A sum of squares for the Hubbard model on a bow tie

The operator cᵢσ removes an electron of spin σ, with nᵢσ = c†ᵢσcᵢσ and nᵢ = nᵢ↑ + nᵢ↓. Summing over both spins, over all sites and over the bonds 1–2, 1–3, 2–3, 3–4, 3–5, 4–5, H = −Σ t(c†ᵢσcⱼσ + h.c.) + Σ U nᵢ↑nᵢ↓. There are N particles. Enclose the lowest eigenvalue E₀ for
  t = −1 on 1–2, 4–5 and 1 elsewhere; U = 2; N = 6

Bounds are rounded outwards (lower ones down, upper ones up). Unless stated otherwise, percentages come from the rounded numbers as printed.

The aim is to write the energy as a constant plus squares A†A, whose means cannot be negative. H is unchanged by complex conjugation, ↑ ↔ ↓ and the site permutations (1 4 2 5) and (1 2). Average the ground state over the group that these generate, and write ≃ between operators that then have equal means. Then H ≃ 8c†₁↑c₂↑ − 16c†₁↑c₃↑ + 8n₁↑n₁↓ + 2n₃↑n₃↓. Take
  A₁ = 2c₂↑ − 5c₃↑ + 5c₄↑ + 5c₅↑ − n₂↓c₂↑ − n₃↓c₃↑ + 2n₄↓c₄↑ + 2n₅↓c₅↑
    A₁†A₁ = 4n₂↑ + 25n₃↑ + 25n₄↑ + 25n₅↑ − 3n₂↑n₂↓ + 11n₃↑n₃↓ + 24n₄↑n₄↓ + 24n₅↑n₅↓ − (10c†₂↑c₃↑ − 10c†₂↑c₄↑ − 10c†₂↑c₅↑ + 25c†₃↑c₄↑ + 25c†₃↑c₅↑ − 25c†₄↑c₅↑ − 5n₂↓c†₂↑c₃↑ + 5n₂↓c†₂↑c₄↑ + 5n₂↓c†₂↑c₅↑ + 2n₃↓c†₂↑c₃↑ + 5n₃↓c†₃↑c₄↑ + 5n₃↓c†₃↑c₅↑ − 4n₄↓c†₂↑c₄↑ + 10n₄↓c†₃↑c₄↑ − 10n₄↓c†₄↑c₅↑ − 4n₅↓c†₂↑c₅↑ + 10n₅↓c†₃↑c₅↑ − 10n₅↓c†₄↑c₅↑ − n₂↓n₃↓c†₂↑c₃↑ + 2n₂↓n₄↓c†₂↑c₄↑ + 2n₂↓n₅↓c†₂↑c₅↑ + 2n₃↓n₄↓c†₃↑c₄↑ + 2n₃↓n₅↓c†₃↑c₅↑ − 4n₄↓n₅↓c†₄↑c₅↑ + h.c.) ≃ 54n₁↑ + 25n₃↑ + 50c†₁↑c₂↑ − 120c†₁↑c₃↑ + 40c†₁↑c₄↑ + 45n₁↑n₁↓ + 11n₃↑n₃↓ + 40n₁↑c†₁↓c₂↓ − 30n₁↑c†₁↓c₃↓ − 4n₁↑c†₁↓c₄↓ − 24n₃↑c†₁↓c₃↓ + 8n₁↑n₂↑c†₁↓c₂↓ − 6n₁↑n₃↑c†₁↓c₃↓ − 8n₁↑n₄↑c†₁↓c₄↓
  A₂ = 5c†₁↑ + 12c†₃↑ + 12c†₄↑ + 2n₂↓c†₂↑ − 3n₃↓c†₃↑ − 6n₄↓c†₄↑
    A₂†A₂ = 313 − 25n₁↑ + 4n₂↓ − 144n₃↑ − 63n₃↓ − 144n₄↑ − 108n₄↓ − 4n₂↑n₂↓ + 63n₃↑n₃↓ + 108n₄↑n₄↓ − (60c†₁↑c₃↑ + 60c†₁↑c₄↑ + 144c†₃↑c₄↑ + 10n₂↓c†₁↑c₂↑ + 24n₂↓c†₂↑c₃↑ + 24n₂↓c†₂↑c₄↑ − 15n₃↓c†₁↑c₃↑ − 36n₃↓c†₃↑c₄↑ − 30n₄↓c†₁↑c₄↑ − 72n₄↓c†₃↑c₄↑ − 6n₂↓n₃↓c†₂↑c₃↑ − 12n₂↓n₄↓c†₂↑c₄↑ + 18n₃↓n₄↓c†₃↑c₄↑ + h.c.) ≃ 313 − 273n₁↑ − 207n₃↑ − 408c†₁↑c₃↑ − 120c†₁↑c₄↑ + 104n₁↑n₁↓ + 63n₃↑n₃↓ − 20n₁↑c†₁↓c₂↓ + 96n₁↑c†₁↓c₃↓ + 12n₁↑c†₁↓c₄↓ + 102n₃↑c†₁↓c₃↓ − 24n₁↑n₃↑c†₁↓c₃↓ + 24n₁↑n₄↑c†₁↓c₄↓
  A₃ = 8c†₄↑ − 14c†₅↑ − 2n₃↓c†₃↑ + n₄↓c†₄↑ + 8n₅↓c†₅↑
    A₃†A₃ = 260 + 4n₃↓ − 64n₄↑ + 17n₄↓ − 196n₅↑ − 160n₅↓ − 4n₃↑n₃↓ − 17n₄↑n₄↓ + 160n₅↑n₅↓ + (112c†₄↑c₅↑ + 16n₃↓c†₃↑c₄↑ − 28n₃↓c†₃↑c₅↑ + 14n₄↓c†₄↑c₅↑ − 64n₅↓c†₄↑c₅↑ + 2n₃↓n₄↓c†₃↑c₄↑ + 16n₃↓n₅↓c†₃↑c₅↑ − 8n₄↓n₅↓c†₄↑c₅↑ + h.c.) ≃ 260 − 403n₁↑ + 4n₃↑ + 224c†₁↑c₂↑ + 143n₁↑n₁↓ − 4n₃↑n₃↓ − 100n₁↑c†₁↓c₂↓ − 24n₃↑c†₁↓c₃↓ − 16n₁↑n₂↑c†₁↓c₂↓ + 36n₁↑n₃↑c†₁↓c₃↓
  (Σn − 6) ≃ −6 + 8n₁↑ + 2n₃↑, whose mean is 0
Let W = 3A₁†A₁ + A₂†A₂ + A₃†A₃ + 64(Σn − 6), and compare it with the energy term by term:
operator | coefficient in W | in 48H
c†₁↑c₂↑ | 3·50 + 224 = 374 | 384
c†₁↑c₃↑ | 3·(−120) − 408 = −768 | −768
n₁↑n₁↓ | 3·45 + 104 + 143 = 382 | 384
n₃↑n₃↓ | 3·11 + 63 − 4 = 92 | 96
n₁↑ | 3·54 − 273 − 403 + 64·8 = −2 | 0
c†₁↑c₄↑ | 3·40 − 120 = 0 | 0
n₃↑c†₁↓c₃↓ | 3·(−24) + 102 − 24 = 6 | 0
n₁↑c†₁↓c₄↓ | 3·(−4) + 12 = 0 | 0
n₃↑ | 3·25 − 207 + 4 + 64·2 = 0 | 0
n₁↑c†₁↓c₃↓ | 3·(−30) + 96 = 6 | 0
n₁↑c†₁↓c₂↓ | 3·40 − 20 − 100 = 0 | 0
n₁↑n₃↑c†₁↓c₃↓ | 3·(−6) − 24 + 36 = −6 | 0
n₁↑n₄↑c†₁↓c₄↓ | 3·(−8) + 24 = 0 | 0
n₁↑n₂↑c†₁↓c₂↓ | 3·8 − 16 = 8 | 0
1 | 313 + 260 + 64·(−6) = 189 | 0
So 48H ≃ W − 189 + 2n₁↑ + 10c†₁↑c₂↑ + 2n₁↑n₁↓ + 4n₃↑n₃↓ − 6n₁↑c†₁↓c₃↓ − 6n₃↑c†₁↓c₃↓ − 8n₁↑n₂↑c†₁↓c₂↓ + 6n₁↑n₃↑c†₁↓c₃↓. As ⟨W⟩ ≥ 0 and products of n's have means in [0, 1] and the other terms in [−½, ½], E₀ ≥ (−189 − 5 − 3 − 3 − 4 − 3)/48 = −69/16 = −4.3125.

For an upper bound, fill the orthogonal orbitals (−2, 2, 0, 3, −3), (−3, 3, 0, −2, 2) and (1, 1, 3, 1, 1) with both spins. Then γᵢⱼ = ⟨c†ᵢcⱼ⟩ for one spin is the sum of vᵢvⱼ/|v|² over the orbitals v, so γ₁₁ = γ₂₂ = γ₄₄ = γ₅₅ = 15/26, γ₃₃ = 9/13, γ₁₂ = γ₄₅ = −11/26, γ₁₃ = γ₂₃ = γ₃₄ = γ₃₅ = 3/13. By Wick's theorem, ⟨nᵢnⱼ⟩ = γᵢᵢγⱼⱼ − γᵢⱼ², without the last term for opposite spins, so ⟨n₁↑n₁↓⟩ = ⟨n₂↑n₂↓⟩ = ⟨n₄↑n₄↓⟩ = ⟨n₅↑n₅↓⟩ = 225/676, ⟨n₃↑n₃↓⟩ = 81/169. This gives 8·(−11/26) − 16·(3/13) = −92/13 from the hopping and 8·(225/676) + 2·(81/169) = 612/169 from the interaction. So ⟨H⟩ = −584/169 ≤ −3.4556.

Hence −4.3125 ≤ E₀ ≤ −3.4556, a gap of 12% of the energy that the trial state gains by hopping (7.077). Numerically (uncertified) E₀ ≈ −3.8143, so the lower bound has 58% of the slack. Of the unrounded lower bound's slack in the ground state, in shares rounded to add up, the squares in turn hold 16%, 7%, 7%, and the leftover terms 70%.